Enclosing the natural occupation numbers of H₂BBr

H₂BBr is planar (yz), with B–Br in that order along the twofold axis z. It has B–H = 1.20 Å, B–Br = 1.90 Å and ∠HBBr = 118°. Ĥ is the Coulomb Hamiltonian of 10 electrons (32 more are frozen) in 9 orbitals: 10a₁² 4b₂² 11a₁² 4b₁² 5b₂² of Hartree–Fock (RHF) in cc-pVDZ, and the 4 virtual combinations closest to the STO-3G space. Its rounded integrals define a finite-basis problem, not the continuum one. Energies are in mEh, with totals counted from E(RHF) = −2598.251 Eh. The Fock levels are 10a₁ −697 (43% on B), 4b₂ −549 (45% on B), 11a₁ −504 (59% on Br), 4b₁ −439 (92% on Br), 5b₂ −407 (85% on Br), 5b₁ 174 (93% on B), 12a₁ 380 (63% on B), 13a₁ 601 (53% on B) and 6b₂ 678 (52% on B). Percentages are uncertified weights of orbitals on sets of like atoms and, below, of vectors in excitations i → a of the RHF determinant (only the largest are listed).

ψ is the lowest of 1408 ¹A₁ states (in C₂v), and n₁ ≥ … ≥ n₉ are the eigenvalues of its spin-summed one-electron density matrix. Given sharp floors L under its energy and β under the next level, bound them from the energies E and occupations of trial states φ: configuration interaction truncated by excitation rank. Bounds are rounded outwards. Widths are taken from the printed bounds; other table entries, intermediate steps and diagnostics use unrounded values.

As an exception, sums of occupations come from their rounded bounds. The margin (±) from Weyl's inequality is rounded up.

The second ¹A₁ level (87% 4b₁ → 5b₁), rounded down, is β = 271. A verified Cholesky factorization of Ĥ − β plus a rank-one term proves that only ψ lies below it (this step needs the whole matrix, and is not timed below). A converged Temple bound gives L ≈ −48.7091. By Eckart, the angle between φ and ψ has sin²θ ≤ (E − L)/(β − L). Half of any orbital's occupation is a probability, sin²α, and no measurement separates two states by more than their angle, so α moves by at most θ. By min–max this holds for each n_k.

CISD lies 1.9537 above L, so θ ≤ arcsin √(1.9537/319.709) ≈ 0.07826. Its n₆ = 0.0187 has α = 0.0968, so ψ's lies between 2 sin²(0.0968 − θ) and 2 sin²(0.0968 + θ), in [0.0006, 0.0607]. Its n₅ = 1.9810 has α = 1.4732, so ψ's lies between 2 sin²(1.4732 − θ) and 2 sin²(1.4732 + θ), in [1.938, 2]. Weyl's inequality with the trace distance gives only n₆ = 0.0187 ± 0.157, which does not even prove it positive. The last column divides by the uncertified true n₆ = 0.0207.
φ | dimension | ms to find φ | E − L | θ ≤ | true θ (uncertified) | n₅ of φ | of ψ | n₆ of φ | of ψ | width/n₆
RHF | 1 | <0.1 | 48.7 | 0.401 | 0.19 | 2 | [1.695, 2] | 0 | [0, 0.305] | 15
CISD | 73 | 0.8 | 1.95 | 0.0783 | 0.031 | 1.9810 | [1.938, 2] | 0.0187 | [0.0006, 0.0607] | 2.9
CISDT | 289 | 9 | 0.943 | 0.0544 | 0.019 | 1.9804 | [1.953, 1.996] | 0.0196 | [0.004, 0.047] | 2.1
CISDTQ | 737 | 120 | 0.0385 | 0.0110 | 0.0032 | 1.9794 | [1.9747, 1.9836] | 0.0206 | [0.0164, 0.0254] | 0.43
CISDTQ5 | 1144 | 490 | 0.00415 | 0.00361 | 0.00097 | 1.9793 | [1.9778, 1.9808] | 0.0207 | [0.0192, 0.0222] | 0.14
CISDTQ56 | 1357 | 750 | 0.000206 | 0.000803 | 0.00019 | 1.9793 | [1.97899, 1.97965] | 0.0207 | [0.02038, 0.02104] | 0.032

With CISDTQ56's θ ≤ 0.000803:
occupation | φ's natural orbital | in φ | α | in ψ
n₁ | 83% 5b₂ | 1.99900 | 1.54841 | [1.99892, 1.99907]
n₂ | 100% 4b₁ | 1.99036 | 1.50132 | [1.99013, 1.99059]
n₃ | 66% 10a₁ | 1.98385 | 1.48082 | [1.98356, 1.98414]
n₄ | 83% 4b₂ | 1.97953 | 1.46945 | [1.97920, 1.97985]
n₅ | 66% 11a₁ | 1.97932 | 1.46894 | [1.97899, 1.97965]
n₆ | 53% 12a₁ | 0.02071 | 0.10193 | [0.02038, 0.02104]
n₇ | 100% 6b₂ | 0.01669 | 0.09148 | [0.01640, 0.01699]
n₈ | 53% 13a₁ | 0.01657 | 0.09115 | [0.01628, 0.01687]
n₉ | 100% 5b₁ | 0.01397 | 0.08368 | [0.01370, 0.01425]

The weak occupations, from n₆ on, add up to [0.0667, 0.0692], while 10 less the others gives [0.0667, 0.0692]. Between 0.02 and 1.98, a common rule for choosing active orbitals, lie n₄ to n₆, and provably no others. Lowering L by 0.1 would widen n₆ to [0.014, 0.029], by 1 to [0.004, 0.050] and by 10 to [0, 0.150].

Varying B–Br, with new orbitals, CISDTQ56 gives:
B–Br | E − L | β − L | θ ≤ | n₅ of φ | of ψ | n₆ of φ | of ψ
1.70 Å | 0.000206 | 369 | 0.000747 | 1.9804 (11a₁) | [1.98006, 1.98066] | 0.0193 (13a₁) | [0.01902, 0.01962]
1.90 Å | 0.000206 | 320 | 0.000803 | 1.9793 (11a₁) | [1.97899, 1.97965] | 0.0207 (12a₁) | [0.02038, 0.02104]
2.20 Å | 0.000193 | 261 | 0.000859 | 1.9705 (11a₁) | [1.97010, 1.97094] | 0.0322 (12a₁) | [0.03179, 0.03266]
2.60 Å | 0.000152 | 203 | 0.000866 | 1.9442 (11a₁) | [1.9436, 1.9449] | 0.0591 (12a₁) | [0.0585, 0.0598]
3.00 Å | 9.51×10⁻⁵ | 164 | 0.000762 | 1.9045 (11a₁) | [1.9038, 1.9052] | 0.0989 (12a₁) | [0.0982, 0.0996]

So n₆ rises at each step from 1.70 Å to 3.00 Å.